Consistent marginals for the spin-½ XX bond-alternating chain with a field along x

Each cell n ∈ ℤ has spins aₙ and bₙ of length ½ (ħ = 1), and

H = Σₙ [aˣₙbˣₙ + aʸₙbʸₙ + 2 (bˣₙaˣₙ₊₁ + bʸₙaʸₙ₊₁) − 0.75 (aˣₙ + bˣₙ)].

Bound the ground-state energy per cell, e, by requiring a cluster's density matrix to look translation invariant.

Gaps and percentages come from the printed, rounded numbers, unless stated otherwise.

On the consecutive sites a₁, b₁, a₂, b₂, a₃ (written a₁…a₃), sharing each term equally among its copies gives

K = (1/2) (aˣ₁bˣ₁ + aʸ₁bʸ₁ + aˣ₂bˣ₂ + aʸ₂bʸ₂) + bˣ₁aˣ₂ + bʸ₁aʸ₂ + bˣ₂aˣ₃ + bʸ₂aʸ₃ − (1/4) (aˣ₁ + aˣ₂ + aˣ₃) − (3/8) (bˣ₁ + bˣ₂),

whose translates add up to H. The lowest of the 32 levels of K is −1.1924. So e ≥ −1.193 (bounds are verified and rounded outwards). Averaged over translations, the true state has the same reduced density matrix (marginal) on a₁b₁a₂ and a₂b₂a₃, and minimizing ⟨K⟩ under that condition raises the bound to −1.086. To see what matters, each row below requires one more operator to have the same mean on all its copies in the cluster. Each was picked for its gain and simplicity, from up to 13 tried at that step.

operator | copies' means in the previous optimal density matrix | e ≥ | part of the full gain so far | lost if only this row is dropped (from unrounded values)
aˣₙ | 0.45, 0.10, −0.05 | −1.122 | 66% | 68%
aˣₙbˣₙ + aʸₙbʸₙ | −0.34, −0.21 | −1.099 | 88% | 3%
bˣₙaˣₙ₊₁ + bʸₙaʸₙ₊₁ | −0.410, −0.440 | −1.095 | 92% | 8%
bˣₙ | −0.019, −0.001 | −1.094 | 93% | 6%
aʸₙbʸₙaˣₙ₊₁ | −0.026, −0.016 | −1.090 | 96% | 4%
aᶻₙbˣₙaᶻₙ₊₁ | 0.012, −0.008 | −1.087 | 99% | 3%

The multipliers of these conditions add terms that cancel between translates. Rounded, they give the certificate

K′ = 0.4 (aˣ₁bˣ₁ + aʸ₁bʸ₁) + 0.6 (aˣ₂bˣ₂ + aʸ₂bʸ₂) + 1.6 (bˣ₁aˣ₂ + bʸ₁aʸ₂) + 0.4 (bˣ₂aˣ₃ + bʸ₂aʸ₃) − 0.85 aˣ₂ + 0.1 aˣ₃ − 0.8 bˣ₁ + 0.05 bˣ₂ − 0.7 aʸ₁bʸ₁aˣ₂ + 0.7 aʸ₂bʸ₂aˣ₃ + 0.3 aᶻ₁bˣ₁aᶻ₂ − 0.3 aᶻ₂bˣ₂aᶻ₃.

The lowest of the 32 levels of K′ is −1.0923. So e ≥ −1.093. The last row's −1.087 uses the multipliers before rounding, and the full −1.086 uses all the conditions, in separate certificates.

Matrix-product states of bond dimension χ give e ≤ −1.041 (χ = 2), −1.0691 (χ = 4) and −1.0697 (χ = 8 to 32). The best product state found has −0.8437, so the correlation energy is about 0.2260. The table's three lower bounds impose no condition, equal means for the terms of H, and equal marginals. The gap from the third to −1.0697 is given relative to the correlation energy.

best cluster tried of each length | states | no condition | terms of H | marginals | gap | time
a₁b₁a₂ | 8 | −1.248 | −1.163 | −1.163 | 41% | 0.3 s
b₁…a₃ | 16 | −1.124 | −1.124 | −1.124 | 24% | 0.02 s
a₁…a₃ | 32 | −1.193 | −1.094 | −1.086 | 7.2% | 0.03 s
a₁…b₃ | 64 | −1.305 | −1.091 | −1.085 | 6.8% | 0.06 s
a₁…a₄ | 128 | −1.165 | −1.081 | −1.07491 | 2.3% | 0.3 s
a₁…b₄ | 256 | −1.251 | −1.0788 | −1.07491 | 2.3% | 4 s

Hence −1.07491 ≤ e ≤ −1.0697. The lower bound comes from the marginals on a₁…a₄, by a separate certificate that is not printed. On a₁…b₄, operators outside H close 43% of the gap left at −1.0788.

uncertified mean | optimum on 5 spins | on 8 | trial state
aˣₙbˣₙ + aʸₙbʸₙ | −0.179 | −0.158 | −0.142
bˣₙaˣₙ₊₁ + bʸₙaʸₙ₊₁ | −0.443 | −0.449 | −0.455
aˣₙ | 0.021 | 0.013 | 0.012
bˣₙ | 0.006 | 0.013 | 0.012
aʸₙbʸₙaˣₙ₊₁ | −0.011 | −0.009 | −0.008
aᶻₙbˣₙaᶻₙ₊₁ | −0.008 | −0.007 | −0.007

The optimum has entropy 1.01 bits on a₁…a₃ but 1.26 on a₁b₁a₂, a drop that no translation-invariant state can have. On a₁…b₄ the drop is 1.8 bits.

With coefficient g on O = aˣₙ + bˣₙ, equal marginals within a₁…a₄ and freshly optimized trial states with χ ≤ 16 give:

g | e ≥ | e ≤ | product state | gap | ⟨O⟩ at the optimum | in the trial state
−0.375 | −1.0693 | −1.0647 | −0.7734 | 1.6% | 0.008 | 0.007
−0.75 | −1.07491 | −1.0697 | −0.8437 | 2.3% | 0.026 | 0.024
−1.125 | −1.1114 | −1.1028 | −0.9609 | 6.1% | 0.189 | 0.179
−1.5 | −1.2044 | −1.1977 | −1.1250 | 9.2% | 0.317 | 0.328
−2.25 | −1.6071 | −1.6048 | −1.5938 | 21% | 0.881 | 0.894